Quantum Max Cut on a graph with 8 vertices and 16 edges

On 8 qubits, hᵢⱼ = (1 − SWAPᵢⱼ)/2 projects on a singlet. Bound the top eigenvalue λ of Σ hᵢⱼ over the 16 edges 1–2, 1–3, 1–4, 2–3, 2–4, 2–8, 3–4, 3–8, 4–5, 4–7, 5–6, 5–7, 5–8, 6–7, 6–8, 7–8.

Bounds are rounded outwards (lower ones down, upper ones up). Percentages come from the printed bounds, and the share of λ that the matching achieves is rounded down.

Any state's score bounds λ from below. A maximum cut, {1,4,6,8} | {2,3,5,7}, misses 1–4, 2–3, 5–7, 6–8, and scores 12/2 as a product state. Singlets on the matching 1–3, 2–8, 4–7, 5–6 leave 1/4 on the other edges, and score 4 + 12/4 = 7.

From above, a star of d edges has Σh ≤ (d+1)/2, so the positive parts of 2⟨h⟩ − 1 form a fractional matching. Its dual, yᵢ + yⱼ ≥ 1 with y = 1/2 on every vertex, gives λ ≤ (16 + 4)/2 = 10.

Squares of Hermitian operators are nonnegative, and expand by h² = h and {hᵢⱼ, hᵢₖ} = (hᵢⱼ + hᵢₖ − hⱼₖ)/2. Images are under the 8 symmetries generated by (5 7), (2 3) and (1 6)(2 5)(3 7)(4 8).
  (8 − 5(h₁₂ + h₂₃) − 3h₂₄ − 4h₂₈)² = 64 − 25(h₁₂ + h₂₃) − 18h₂₄ − 22h₂₈ − 12.5h₁₃ − 7.5(h₁₄ + h₃₄) − 10(h₁₈ + h₃₈) − 6h₄₈, weight 4, 4 images
  (8 − h₁₄ − 2(h₂₄ + h₃₄) − 4(h₄₅ + h₄₇))² = 64 − 9h₁₄ − 17(h₂₄ + h₃₄) − 30(h₄₅ + h₄₇) − (h₁₂ + h₁₃) − 2(h₁₅ + h₁₇ + h₂₃) − 4(h₂₅ + h₂₇ + h₃₅ + h₃₇) − 8h₅₇, weight 3, 2 images
  (3 − 2(h₁₂ + h₁₄ + h₂₄))² = 9 − 6(h₁₂ + h₁₄ + h₂₄), weight 11, 4 images
The weighted sum is ≥ 0, with constant 4×4×64 + 2×3×64 + 4×11×9 = 1804. Dropping non-edges, each coefficient of −h should reach 219:
  1–2, 1–3, 5–6, 6–7: 4×25 + 4×12.5 + 3×1 + 11×6 = 219
  1–4, 6–8: 2×4×7.5 + 3×9 + 2×11×6 = 219
  2–3, 5–7: 2×4×25 + 3×2 + 3×8 = 230
  2–4, 3–4, 5–8, 7–8: 4×18 + 4×7.5 + 3×17 + 11×6 = 219
  2–8, 3–8, 4–5, 4–7: 4×22 + 4×10 + 3×30 = 218, short by 1 each
Since h ≤ 1, λ ≤ (1804 + 4)/219 < 8.2558.

Diagonalization certifies 7.90017 ≤ λ ≤ 7.90018. Measured from the lower end, the stars are 27% off and these squares 4.5%. At level k of a hierarchy, a semidefinite program finds the best sum of squares of degree-k polynomials in Paulis or swaps:
  Pauli level 1 (10 moments): λ ≤ 10.0001, 27% off
  swap level 1 (59 moments): λ ≤ 7.9094, 0.12% off
  Pauli level 2 (59 moments): λ ≤ 7.90046, 0.0037% off
  swap level 1 plus products of two edges (129 moments, 0.3 s): λ ≤ 7.90018, <0.001% off

Uncertified ⟨h⟩ at swap level 1 (in brackets, the top eigenstate), for one edge of each symmetry class: 0.74 (0.74) on 1–2, 0.09 (0.07) on 1–4, 0.01 (0.00) on 2–3, 0.54 (0.55) on 2–4, 0.65 (0.65) on 2–8. The relaxation puts 4.003 on the 10 pairs within {1,2,3,4,8}, where a total spin ≥ 1/2 allows (5 − 1)(5 + 3)/8 = 4. That constraint with its symmetry images gives 7.9092, closing 2% of the gap.

Total spin 4 scores 0. For each lower total spin S, the top eigenvalue, and its bound from swap level 1 with ⟨hS²⟩ = S(S+1)⟨h⟩ imposed:
  S = 3, irrep [7,1], dimension 8 − 1 = 7: 3.5; bound 3.501
  S = 2, irrep [6,2], dimension 28 − 8 = 20: 6.078; bound 6.100
  S = 1, irrep [5,3], dimension 56 − 28 = 28: x/2 ≈ 7.118, where x² − 24x + 139 = 0; bound 7.297
  S = 0, irrep [4,4], dimension 70 − 56 = 14: x/2 ≈ 7.900, where x⁴ − 41x³ + 594x² − 3552x + 7232 = 0; bound 7.901
Only S = 0 has a bound reaching λ.

By the printed squares alone, the matching achieves 7/8.2558 ≥ 84.7% of λ.